Sharing out the kinetic energy in H₁₂¹¹⁺ as a hexagonal prism

Nuclei 1–6 (charge 1) are at height z = 0.3, 0.6 from the z axis, at azimuths 0°, 60°, …, 300°; nuclei 7–12 (charge 1) are at height z = −0.3, 0.6 from the z axis, at azimuths 0°, 60°, …, 300°. They are held fixed. An electron in ℝ³, at distances r₁, …, r₁₂ from them, has H = −½Δ − 1/r₁ − … − 1/r₁₂ in atomic units. How well do fragments of fewer than 12 nuclei bound its ground energy E from below?

Bounds are rounded outwards (lower ones down, upper ones up), and distances before "or more" down. Gaps, and the percentages of them closed, come from the printed bounds.

The point group D₆h makes all 12 sites equivalent. The distances are
site | to 1–12
1 | 0.6 (×3), 0.849 (×2), 1.04 (×2), 1.2 (×3), 1.34

If H is an average of Hamiltonians with charges on fewer sites, E is at least the average of their ground energies, since H's ground state is a trial state for each of these fragments. If each fragment's weight is shared among its images under D₆h, it's enough to match the total charge 12 on {1–12}. Single atoms do best with charge 12 each, which gives E ≥ −72. For more sites, a search with linear programs picks weights, and charges in steps of 0.5. Beyond pairs it skips some sets of sites, favouring the most spread out. Pairs are certified in spheroidal coordinates, larger fragments by Birman–Schwinger.

With nearest-neighbour pairs:
−½Δ − 6/r₁ − 6/r₂ (sites 0.6 apart) ≥ −30.08, weight 1
Its images average to H, so E ≥ −30.08.

With all pairs:
−½Δ − 6/r₁ − 6/r₁₀ (sites 1.34 apart) ≥ −22.57, weight 1
Its images average to H, so E ≥ −22.57.

With triples:
−½Δ − 4/r₁ − 4/r₃ − 4/r₁₁ (sites 1.04, 1.2, 1.2 apart) ≥ −16.24, weight 1
Its images average to H, so E ≥ −16.24.

With quadruples:
−½Δ − 3/r₁ − 3/r₄ − 3/r₈ − 3/r₁₁ (sites 1.2, 0.849, 1.2, 1.2, 0.849, 1.2 apart) ≥ −14.91, weight 1
Its images average to H, so E ≥ −14.91.

With quintuples:
−½Δ − 2/r₁ − 2.5/r₃ − 2.5/r₅ − 2.5/r₇ − 2.5/r₁₀ (sites 0.6 or more apart) ≥ −14.60, weight 1
Its images average to H, so E ≥ −14.60.

With sextuples:
−½Δ − 2/r₁ − 2/r₃ − 2/r₅ − 2/r₈ − 2/r₁₀ − 2/r₁₂ (sites 0.848 or more apart) ≥ −14.20, weight 1
Its images average to H, so E ≥ −14.20.

All 12 nuclei together, with 18 Sturmian shells each, give −14.0367 ≤ E ≤ −14.0352 in 3.1 s. Gaps are measured from −14.0352.
fragments | site sets tried | lower | gap/(−E) | previous gap closed | added time
atoms | 1 | −72 | 413% | – | –
nearest-neighbour pairs | 1 | −30.08 | 114% | 72% | 0.1 s
all pairs | 5 | −22.57 | 61% | 47% | 0.5 s
triples | 4 | −16.24 | 16% | 74% | 6.5 s
quadruples | 4 | −14.91 | 6.2% | 60% | 5.7 s
quintuples | 4 | −14.60 | 4.0% | 35% | 20 s
sextuples | 4 | −14.20 | 1.2% | 71% | 6.0 s

By weight, the chosen pairs are 1.34 apart, against 0.956 over all 66 pairs. Searching again without one pair and its equivalents takes −22.57 to −23.18 for {1,10}. The pair bound lets each fragment choose its own state, with these uncertified moments:
state | ⟨−½Δ⟩ | ⟨1/r⟩ at 1–12
{1,10}, charges 6, 6 | 17.5 | 3.34
all 12 | 2.7 | 1.40
On average they pay 17.5 of kinetic energy for 40.1 of attraction, where the real state pays 2.7 for 16.7.